Seven quantum particles joined as a network of 8 bonds: bounds from springs

Seven distinguishable particles of mass 1 move in the two-dimensional continuum at zero total momentum. They are bonded along 14, 15, 23, 34, 35, 36, 37, 67, and H = Σpᵢ²/2mᵢ + Σ_bonds v(r), with ħ = 1. Bound the ground-state energy E for v = −1/r and v = r⁴.

Bounds are rounded outwards (lower ones down, upper ones up), and the constants in their formulas in the safe direction; error margins can move even an exact value by one in its last digit. Percentages come from the printed numbers.

If the kinetic energy is at least Σap², with each p conjugate to its bond, then E is at least the sum of the lowest levels e(a) of ap² + v. The naive split divides each particle's 1/2m equally among its bonds. Any springs kr²/2 on the bonds give a split that wastes nothing: if their ground state has ⟨r²⟩ = D on a bond, then a = kD²/2 and p = Σₗ⟨rₗ·r⟩pₗ/⟨r²⟩ (optimized Hall–Post). In the tables D, a and e are rounded down in turn, and sums count each bond of a row. For k = 1 the normal modes' z = ω² solve (z − 1)(z − 2)(z − 3)(z³ − 10z² + 26z − 14) = 0, and are 0.727, 1, 2, 3, 3.14, 6.13, so Σω = ΣD ≈ 9.247.
bonds | naive a | D | a
14, 15 | 1/4 + 1/4 = 1/2 | 1.20369 | 0.72443
23 | 1/2 + 1/10 = 3/5 | 1.28740 | 0.82869
34, 35 | 1/10 + 1/4 = 7/20 | 1.12288 | 0.63042
36, 37 | 1/10 + 1/4 = 7/20 | 1.07607 | 0.57896
67 | 1/4 + 1/4 = 1/2 | 1.15470 | 0.66666

For v = −1/r, scaling gives e(a) = −1/a. The best springs obey k ∝ 1/D^(3/2), solved by iteration (0.06 s) and rounded.
bond | naive e | e at k = 1 | tuned k | D | a | e
14 (×2) | −2.0000 | −1.3804 | 0.66 | 1.4564 | 0.6999 | −1.4288
23 | −1.6667 | −1.2068 | 0.46 | 1.8482 | 0.7856 | −1.2730
34 (×2) | −2.8572 | −1.5863 | 0.81 | 1.2696 | 0.6528 | −1.5319
36 (×2) | −2.8572 | −1.7273 | 1 | 1.1031 | 0.6084 | −1.6437
67 | −2.0000 | −1.5001 | 0.87 | 1.2082 | 0.6349 | −1.5751
Summing over bonds gives E ≥ −19.0955 (naive), −12.0949 (k = 1) and −12.0569 (tuned k). Parabolas α + 0.556 kr²/2 that touch v lie above it, so envelope theory gives Σα + Σω ≤ −9.0438 + 8.0870 × √0.556, and E ≤ −3.0136. A Gaussian with variances sD has ⟨H⟩ ≤ 2.0218/s − 8.7502/√s, so E ≤ −9.4675 at s = 0.214. Write it as exp(−ρ²/4s). Any function of this hyperradius ρ sees at most −0.67394∇² − 28.369/ρ in 12 dimensions, the operator that reproduces those terms, so E ≤ −9.8691.
Thus −12.0569 ≤ E ≤ −9.8691. Relative to the best upper bound, the three splits fall short by 93%, 23% and 22%, and the envelope misses by 69%. Tuning the springs closes 2% of the gap left at k = 1.

For v = r⁴, scaling gives e(a) ≥ 2.34482 a^(2/3). The best springs obey k ∝ D, solved by iteration (0.06 s) and rounded.
bond | naive e | e at k = 1 | tuned k | D | a | e
14 (×2) | 1.477 | 1.8913 | 0.96 | 1.23381 | 0.73069 | 1.9022
23 | 1.668 | 2.0687 | 1 | 1.29290 | 0.83579 | 2.0805
34 (×2) | 1.164 | 1.7239 | 0.91 | 1.17122 | 0.62414 | 1.7125
36 (×2) | 1.164 | 1.6288 | 0.88 | 1.13878 | 0.57060 | 1.6131
67 | 1.477 | 1.7894 | 0.93 | 1.20824 | 0.67882 | 1.8111
Summing over bonds gives E ≥ 10.755 (naive), 14.3461 (k = 1) and 14.3472 (tuned k). Parabolas α + 2.99 kr²/2 that touch v lie below it, so envelope theory gives Σα + Σω ≥ −3.863 + 8.921 × √2.99, and E ≥ 11.562. A Gaussian with variances sD has ⟨H⟩ ≤ 2.2304/s + 92.106 s², so E ≤ 14.570 at s = 0.23. Functions of its hyperradius see at most −0.74347∇² + 0.54826 ρ⁴ in 12 dimensions, so E ≤ 14.502.
Thus 14.3472 ≤ E ≤ 14.502. Relative to the best upper bound, the three splits fall short by 26%, 1.1% and 1.1%, and the envelope misses by 20%. Tuning the springs closes under 1% of the gap left at k = 1.